Freezing one spin at a time: a lower bound for the cinnamyl anion in the Hubbard model

The neutral parent is C₉H₉, with the SMILES [CH2]C=Cc1ccccc1. Its nine carbons, numbered in that order, have one π orbital each, and the nine bonds are 1–2–…–9 and 4–9. The Hamiltonian is H = −t Σ hᵢⱼ + U Σ nᵢ↑nᵢ↓, where hᵢⱼ = Σσ (c†ᵢσ cⱼσ + h.c.) hops along a bond. Here t = 1 and U = 2, so energies are in units of t.

We bound E₀, the lowest energy of this finite lattice model with 10 π electrons, from below using only 9×9 matrices.

Bounds are rounded outwards (lower ones down, upper ones up), unless marked “about”. Gaps and percentages come from the printed numbers.

The Hückel levels are ±2.149, ±1.543, ±1 (twice) and 0, so 10 free electrons close a shell below a gap of 1.000. Minimizing the one-body part and the interaction separately gives about −9.38. From above, the best determinant found gives −5.769 and a Lanczos vector of spin 0 over 15,876 determinants gives E₀ ≤ −6.349, a correlation energy of 0.580.

Every multiplet has a state with five electrons of each spin. Write H = H↑ + H↓, where H↑ has the up spins' one-body terms and half of the interaction. The down electrons don't move in H↑ (a Falicov–Kimball model), so its minimum is found by freezing them on five atoms, raising those by 1, and filling the lowest five levels. H↓ has the same minimum. There are 126 patterns, in 76 symmetry classes, and all were bounded in interval arithmetic in <0.01 s. These are the lowest eight and the highest two. A bond is cut if just one of its ends holds a frozen electron.

frozen on | equivalent patterns | bonds cut | moving electrons there | energy ≥
{2, 4, 6, 7, 8} | 1 | 7 | 1.98 | −3.4435
{2, 4, 5, 6, 8} | 2 | 7 | 1.99 | −3.4373
{2, 4, 5, 7, 9} | 1 | 7 | 2.02 | −3.3865
{2, 4, 5, 7, 8} | 2 | 7 | 2.08 | −3.3726
{2, 3, 4, 6, 8} | 1 | 7 | 2.01 | −3.3678
{2, 5, 6, 7, 9} | 2 | 6 | 2.06 | −3.3553
{2, 4, 5, 6, 7} | 2 | 5 | 2.09 | −3.3528
{1, 2, 4, 6, 8} | 1 | 8 | 2.05 | −3.3522
{1, 2, 3, 5, 6} | 2 | 3 | 2.51 | −2.9741
{1, 2, 3, 4, 7} | 1 | 4 | 2.62 | −2.9331

With {2, 4, 6, 7, 8} frozen, the filled levels are −1.648, −1, −0.618, −0.339 and 0.162, and the next is 1.618. Before rounding, the filled levels add up to the table's first energy, so E₀ ≥ 2×(−3.4435) = −6.8870. That closes 82% of the distance from −9.38 to the upper bound and leaves 93% of the correlation energy.

Nothing yet makes the frozen and the moving electrons share one density, as the two spins do at Sᶻ = 0 in any multiplet. Adding Σ wᵢ(nᵢ↑ − nᵢ↓) to H↑ and subtracting it from H↓ leaves H unchanged, and keeps the halves mirror images. A moving electron now pays wᵢ and a frozen one −wᵢ. The table gives mean densities per spin and atom for the pattern above, each rounded on its own, and tuned values of w, with w₁ = 0.

equivalent atoms | frozen | moving | trial state | w
1 | 0 | 0.81 | 0.61 | 0
2 | 1 | 0.33 | 0.54 | −0.13
3 | 0 | 0.78 | 0.64 | −0.03
4 | 1 | 0.36 | 0.53 | −0.15
5, 9 | 0 | 0.71 | 0.55 | −0.09
6, 8 | 1 | 0.38 | 0.52 | −0.12
7 | 1 | 0.53 | 0.55 | −0.1

lowest patterns now | bonds cut | filled levels' sum ≥ | Σw over the pattern | energy ≥
{2, 3, 5, 7, 9} | 8 | −3.6956 | −0.44 | −3.2556
{1, 4, 5, 6, 8} | 6 | −3.7352 | −0.48 | −3.2552
{1, 2, 5, 7, 9} | 7 | −3.6636 | −0.41 | −3.2536
{1, 3, 4, 6, 8} | 8 | −3.6712 | −0.42 | −3.2512
{1, 2, 4, 6, 8} | 8 | −3.7700 | −0.52 | −3.2500
{1, 5, 6, 7, 9} | 5 | −3.6490 | −0.4 | −3.2490

So E₀ ≥ 2×(−3.2556) = −6.5112, and the gap shrinks by 70%, to 28% of the correlation energy. For other U and electron numbers N the same steps give:

U | N | a lowest pattern at w = 0 | bonds cut | E₀ ≥ | with tuned w | E₀ ≤ (determinant)
−4 | 10 | {1, 3, 5, 7, 9} | 9 | −26.076 | −25.748 | −24.214
0.5 | 10 | {2, 4, 6, 7, 8} | 7 | −10.152 | −10.027 | −9.975
4 | 10 | {2, 4, 6, 7, 8} | 7 | −3.323 | −2.856 | −1.057
8 | 10 | {2, 4, 6, 7, 8} | 7 | 2.339 | 2.680 | 4.746
16 | 10 | {3, 4, 5, 7, 9} | 5 | 11.450 | 11.742 | 13.513
2 | 8 | {1, 3, 5, 9} | 7 | −8.887 | −8.512 | −7.769
2 | 12 | {4, 5, 6, 7, 8, 9} | 1 | −2.556 | −2.295 | −1.634